Young-diagram inequalities for an SU(4) strip with three sites, one hexagon and one octagon per cell

For each n ∈ ℤ, the sites aₙ, bₙ and cₙ have four states (colours), P swaps two sites, and

H = Σₙ [P(aₙ, bₙ) + P(cₙ, aₙ₊₂) + P(aₙ, aₙ₊₁) + P(bₙ, cₙ₊₁)].

Bound the ground-state energy per cell, e, in exact rationals.

Bounds are rounded outwards (lower ones down, upper ones up), but values after ≈ are rounded to the nearest. The gap and percentages come from the printed bounds.

Averaged over n, let x = ⟨P(aₙ, bₙ) + P(cₙ, aₙ₊₂)⟩/2, y = ⟨P(aₙ, aₙ₊₁)⟩ and z = ⟨P(bₙ, cₙ₊₁)⟩, so that e = 2x + y + z. A block here is two groups of sites, with one coupling inside each and one between them. The sum P(A) of all swaps in a group equals Σ(column − row) over the boxes of its Young diagram, which has at most four rows and is written by row lengths. The swaps across are P(A; B) = P(A ∪ B) − P(A) − P(B), and α⊗β → γ gives the diagrams of A, B and A ∪ B. A block's lowest level, averaged over its images under the lattice's symmetries, is a linear inequality on the means, and a linear program combines these.

Single bonds give x ≥ −1, y ≥ −1 and z ≥ −1, so e ≥ −2 − 1 − 1 = −4. Such blocks of three or four gain nothing in x, y and z alone.

Blocks of five sites:
- P(c₁, a₂, b₃, a₄; a₃) is least for [211]⊗[1] → [2111], at −5 + 2 = −3, so x + y ≥ −3/2 (the last optimum had −2).
Then e = x + (x + y) + z ≥ −1 − 3/2 − 1 = −7/2 = −3.5. An optimal point is x = −1, y = −1/2, z = −1. Such blocks of six gain nothing in x, y and z alone.

Bring in the uncoupled p = ⟨P(bₙ, aₙ₊₁) + P(cₙ, aₙ₊₁)⟩/2, q = ⟨P(aₙ, bₙ₊₁) + P(cₙ, aₙ₊₃)⟩/2 and r = ⟨P(cₙ, bₙ₊₂)⟩, which must cancel in the end:
- P(c₁, a₂, b₂, b₃, a₄; a₃) is least for [221]⊗[1] → [2211], at −5 + 2 = −3, tied with [311]⊗[1] → [3111], so 2x + 2y + p ≥ −3.
- 3P(c₁, a₂, b₃; a₃) − P(c₁, a₂, b₃) is least for [111]⊗[1] → [1111], at 3(−6 + 3) − (−3) = −6, tied with [21]⊗[1] → [211] and [3]⊗[1] → [31], so 6x + 3y − p − q − r ≥ −6.
- P(c₁, a₂, b₃, a₄, b₄; a₃) is least for [221]⊗[1] → [2211], at −5 + 2 = −3, tied with [311]⊗[1] → [3111], so 2x + 2y + q ≥ −3.
- P(c₁, c₂, b₃, b₄; a₃, a₄) is least for [211]⊗[2] → [2211], at −5 + 2 − 1 = −4, tied with [22]⊗[11] → [2211], [22]⊗[2] → [222] and [31]⊗[11] → [3111], so 2x + p + q ≥ −2.
- P(c₁, b₃) is ±1, so r ≥ −1.
Then e = (1/13)(2x + 2y + p) + (3/13)(6x + 3y − p − q − r) + (1/13)(2x + 2y + q) + (2/13)(2x + p + q) + z + (3/13)r ≥ −3/13 − 18/13 − 3/13 − 4/13 − 1 − 3/13 = −44/13 ≈ −3.3846. An optimal point is x = −12/13, y = −7/13, z = −1, p = −1/13, q = −1/13, r = −1.

All two-group blocks of up to six among nine consecutive sites (ordered a₁, b₁, c₁, a₂, …), with 17 unknowns, stay at −44/13. The uncoupled p, q and r were picked with hindsight, by trying subsets of the means in this program's certificate.

From above, take products of antisymmetrized blocks. A swap is −1 inside one, and between blocks its mean is the chance of equal colours. Periods of 1, 2, 3 and 4 cells were searched.
- Single sites, repeated every two cells: give colour 1 to a₁, b₂, c₂ and colour 2 to b₁, c₁, a₂. Then x = 0, y = 0 and z = 0, so e ≤ 0.
- Pairs, repeated every three cells: antisymmetrize a₁a₂ in colours {1, 2}, b₁c₂ in colours {3, 4}, b₂c₃ in colours {3, 4} and a₃b₃ in colours {3, 4}; give colour 1 to c₁. Then x = (5×0 − 1)/6 = −1/6, y = (−1 + 2×0)/3 = −1/3 and z = (−2×1 + 0)/3 = −2/3, so e ≤ −4/3 ≈ −1.3333.
- Up to four sites, repeated every two cells: antisymmetrize c₁a₃b₃ in colours {1, 2, 3} and c₂a₄b₄ in colours {1, 2, 4}. Then x = −1, y = 2/9 and z = 2/9, so e ≤ −14/9 ≈ −1.5556.

Numerically, weighted clusters of 8 sites certify e ≥ −3.227 (0.6 s for the best cluster tried), and a matrix-product state of bond dimension 32 certifies e ≤ −2.174 (37 s). The gap between the rational bounds −44/13 and −14/9 is 1.83, about 58% of the best upper bound's depth below the infinite-temperature energy of 1.

The matrix-product state has x = −0.482, y = −0.379, z = −0.831, p = 0.269, q = 0.093 and r = 0.234 (uncertified).